Bounding H² instead of H: the XY model in a field on a single bond

Each site has a spin ½ with Pauli matrices X, Y, Z, and a string is a product of these. Enclose the lowest eigenvalue E₀ of
  (a) H = −X₁X₂ − 2Y₁Y₂ − Z₁ − Z₂
  (b) H = −4X₁X₂ − 3Y₁Y₂ − 3Z₁ − 3Z₂
  (c) H = 2X₁X₂ + 2Y₁Y₂ − Z₁ − Z₂
  (d) H = 2X₁X₂ + 4Y₁Y₂ − 3X₁ − 3X₂

Bounds are rounded outwards (lower ones down, upper ones up).

(a) A sum Σ aP of mutually anticommuting strings squares to Σ a², so it is at least −√(Σ a²). Splitting the terms into such groups,
  −Z₁ − X₁X₂ ≥ −√(1 + 1) = −√2
  −Z₂ − 2Y₁Y₂ ≥ −√(1 + 4) = −√5
and E₀ ≥ −√2 − √5 ≥ −3.6503.

In H², only commuting pairs leave cross terms:
  2(−X₁X₂)(−2Y₁Y₂) = −4Z₁Z₂
  2(−Z₁)(−Z₂) = 2Z₁Z₂
So H² = 7 − 2Z₁Z₂.

Grouping again,
  −2Z₁Z₂ ≤ 2
Thus H² ≤ 9 and E₀ ≥ −3.

For an upper bound, take the state with X₁X₂ = Y₁Y₂ = 1. Only products of the fixed strings have nonzero means, so ⟨Z₁⟩ = ⟨Z₂⟩ = 0. This gives ⟨H⟩ = −1 − 2 = −3. The bounds meet, so E₀ = −3.

(b) Grouping the terms,
  −3Z₁ − 4X₁X₂ ≥ −√(9 + 16) = −5
  −3Z₂ − 3Y₁Y₂ ≥ −√(9 + 9) = −3√2
and E₀ ≥ −5 − 3√2 ≥ −9.2427.

The cross terms are
  2(−4X₁X₂)(−3Y₁Y₂) = −24Z₁Z₂
  2(−3Z₁)(−3Z₂) = 18Z₁Z₂
So H² = 43 − 6Z₁Z₂.

Grouping again,
  −6Z₁Z₂ ≤ 6
Thus H² ≤ 49 and E₀ ≥ −7.

For an upper bound, take the state with X₁X₂ = Y₁Y₂ = 1. Then ⟨Z₁⟩ = ⟨Z₂⟩ = 0. This gives ⟨H⟩ = −4 − 3 = −7. The bounds meet, so E₀ = −7.

(c) Grouping the terms,
  −Z₁ + 2X₁X₂ ≥ −√(1 + 4) = −√5
  −Z₂ + 2Y₁Y₂ ≥ −√(1 + 4) = −√5
and E₀ ≥ −2√5 ≥ −4.4722.

The cross terms are
  2(2X₁X₂)(2Y₁Y₂) = −8Z₁Z₂
  2(−Z₁)(−Z₂) = 2Z₁Z₂
So H² = 10 − 6Z₁Z₂.

Grouping again,
  −6Z₁Z₂ ≤ 6
Thus H² ≤ 16 and E₀ ≥ −4.

For an upper bound, take the state with X₁X₂ = Y₁Y₂ = −1. Then ⟨Z₁⟩ = ⟨Z₂⟩ = 0. This gives ⟨H⟩ = 2·(−1) + 2·(−1) = −4. The bounds meet, so E₀ = −4.

(d) Grouping the terms,
  −3X₂ + 4Y₁Y₂ ≥ −√(9 + 16) = −5
  −3X₁ + 2X₁X₂ ≥ −5 (term by term)
and E₀ ≥ −10.

The cross terms are
  2(2X₁X₂)(4Y₁Y₂) = −16Z₁Z₂
  2(2X₁X₂)(−3X₁) = −12X₂
  2(2X₁X₂)(−3X₂) = −12X₁
  2(−3X₁)(−3X₂) = 18X₁X₂
So H² = 38 − 16Z₁Z₂ − 12X₂ − 12X₁ + 18X₁X₂. Shifting H cancels X₁X₂: (H − 9/2)² = 233/4 − 16Z₁Z₂ + 15X₂ + 15X₁ − 36Y₁Y₂.

Grouping again,
  15X₁ − 16Z₁Z₂ ≤ √(225 + 256) = √481
  15X₂ − 36Y₁Y₂ ≤ √(225 + 1296) = 39
Thus (H − 9/2)² ≤ 389/4 + √481 and E₀ ≥ −6.4171.

Squaring once more helps. B = (H − 9/2)² − 233/4 has B² = 2002 − 702X₁X₂, where
  −702X₁X₂ ≤ 702
so B ≤ 52 and E₀ ≥ −6.

For an upper bound, take the state with X₁X₂ = Y₁Y₂ = −1. Then ⟨X₁⟩ = ⟨X₂⟩ = 0. This gives ⟨H⟩ = 2·(−1) + 4·(−1) = −6. The bounds meet, so E₀ = −6.